Anderson's cluster bound for the four-state quantum Potts model on the infinite body-centred cubic lattice

Each site is bonded to its eight nearest neighbours. Each site has one of four colours. A bond with equal colours has energy J, and each change of one site's colour has amplitude −h. Enclose the ground-state energy per site, e₀, for
  (a) J = −4; h = 8
  (b) J = −4; h = 12
  (c) J = −4; h = 4

Bounds are rounded outwards (lower ones down, upper ones up). Percentages come from the rounded numbers as printed.

(a) The lattice contains a square, with bonds 1–2, 1–4, 2–3, 3–4. Let K be the same model on this cluster, with J = −4; h = 2. Its couplings total ΣJ = −16, Σh = 8, which is what H has for 1 site, counting half of each bond at a site. The lattice's symmetries reach every site and every bond, so all copies of K add up to a multiple of H. Hence e₀ is at least K's lowest level divided by that number of sites.

No off-diagonal element is positive, so by Perron–Frobenius some ground state is nonnegative and has every symmetry. Up to the site permutations (1 2 3 4) and (1 3), and renaming the colours, the amplitudes (with their weights) are ψ₁ on AAAA (4), ψ₂ on AAAB (48), ψ₃ on AABB (24), ψ₄ on AABC (96), ψ₅ on ABAB (12), ψ₆ on ABAC (48), ψ₇ on ABCD (24). The weight w counts the configurations that share an amplitude. K is symmetric for the squared norm Σ wψ², and ⟨K⟩ = Σ wψ(Kψ)/Σ wψ². On the amplitudes, K acts as
  (Kψ)₁ = −16ψ₁ − 24ψ₂
  (Kψ)₂ = −2ψ₁ − 12ψ₂ − 4ψ₃ − 8ψ₄ − 2ψ₅ − 4ψ₆
  (Kψ)₃ = −8ψ₂ − 8ψ₃ − 16ψ₄
  (Kψ)₄ = −4ψ₂ − 4ψ₃ − 12ψ₄ − 4ψ₆ − 4ψ₇
  (Kψ)₅ = −8ψ₂ − 16ψ₆
  (Kψ)₆ = −4ψ₂ − 8ψ₄ − 4ψ₅ − 4ψ₆ − 4ψ₇
  (Kψ)₇ = −16ψ₄ − 8ψ₆
For any positive ψ, the lowest level is a weighted average of the entry-by-entry ratios Kψ/ψ, as the overlap of ψ with that nonnegative ground state shows. So the least ratio is a lower bound (Barta). ψ = (63, 34, 32, 25, 21, 20, 20) gives Kψ = (−1824, −984, −928, −724, −592, −580, −560), so e₀ ≥ (−29)/1 = −29.

For an upper bound, give every site the unnormalized amplitudes (1, 1, 1, 1). Two colours agree with probability 1/4, and the operator that sums all changes of a site's colour has the mean 3. With 4 bonds per site, e₀ ≤ −16·(1/4) − 8·3 = −28.

Hence −29 ≤ e₀ ≤ −28, a gap of 4.2% of the trial energy's depth below the spectrum's mean (at −4).

(b) The lattice contains a square, with bonds 1–2, 1–4, 2–3, 3–4. Let K be the same model on this cluster, with J = −4; h = 3. Its couplings total ΣJ = −16, Σh = 12, which is what H has for 1 site.

Now
  (Kψ)₁ = −16ψ₁ − 36ψ₂
  (Kψ)₂ = −3ψ₁ − 14ψ₂ − 6ψ₃ − 12ψ₄ − 3ψ₅ − 6ψ₆
  (Kψ)₃ = −12ψ₂ − 8ψ₃ − 24ψ₄
  (Kψ)₄ = −6ψ₂ − 6ψ₃ − 16ψ₄ − 6ψ₆ − 6ψ₇
  (Kψ)₅ = −12ψ₂ − 24ψ₆
  (Kψ)₆ = −6ψ₂ − 12ψ₄ − 6ψ₅ − 6ψ₆ − 6ψ₇
  (Kψ)₇ = −24ψ₄ − 12ψ₆
ψ = (85, 58, 57, 48, 42, 41, 41) gives Kψ = (−3448, −2357, −2304, −1950, −1680, −1668, −1644), so e₀ ≥ (−1668/41)/1 = −1668/41 ≥ −40.6830.

For an upper bound, give every site the unnormalized amplitudes (1, 1, 1, 1). Two colours agree with probability 1/4, and the operator that sums all changes of a site's colour has the mean 3. With 4 bonds per site, e₀ ≤ −16·(1/4) − 12·3 = −40.

Hence −40.6830 ≤ e₀ ≤ −40, a gap of 1.9% of the trial energy's depth below the spectrum's mean (at −4).

(c) The lattice contains a square, with bonds 1–2, 1–4, 2–3, 3–4. Let K be the same model on this cluster, with J = −4; h = 1. Its couplings total ΣJ = −16, Σh = 4, which is what H has for 1 site.

Now
  (Kψ)₁ = −16ψ₁ − 12ψ₂
  (Kψ)₂ = −ψ₁ − 10ψ₂ − 2ψ₃ − 4ψ₄ − ψ₅ − 2ψ₆
  (Kψ)₃ = −4ψ₂ − 8ψ₃ − 8ψ₄
  (Kψ)₄ = −2ψ₂ − 2ψ₃ − 8ψ₄ − 2ψ₆ − 2ψ₇
  (Kψ)₅ = −4ψ₂ − 8ψ₆
  (Kψ)₆ = −2ψ₂ − 4ψ₄ − 2ψ₅ − 2ψ₆ − 2ψ₇
  (Kψ)₇ = −8ψ₄ − 4ψ₆
ψ = (97, 22, 16, 10, 8, 7, 6) gives Kψ = (−1816, −411, −296, −182, −144, −126, −108), so e₀ ≥ (−1816/97)/1 = −1816/97 ≥ −18.7217.

For an upper bound, give every site the unnormalized amplitudes (6, 1, 1, 1). Two colours agree with probability 433/507, and the operator that sums all changes of a site's colour has the mean 14/13. With 4 bonds per site, e₀ ≤ −16·(433/507) − 4·(14/13) = −9112/507 ≤ −17.9723.

Hence −18.7217 ≤ e₀ ≤ −17.9723, a gap of 5.4% of the trial energy's depth below the spectrum's mean (at −4).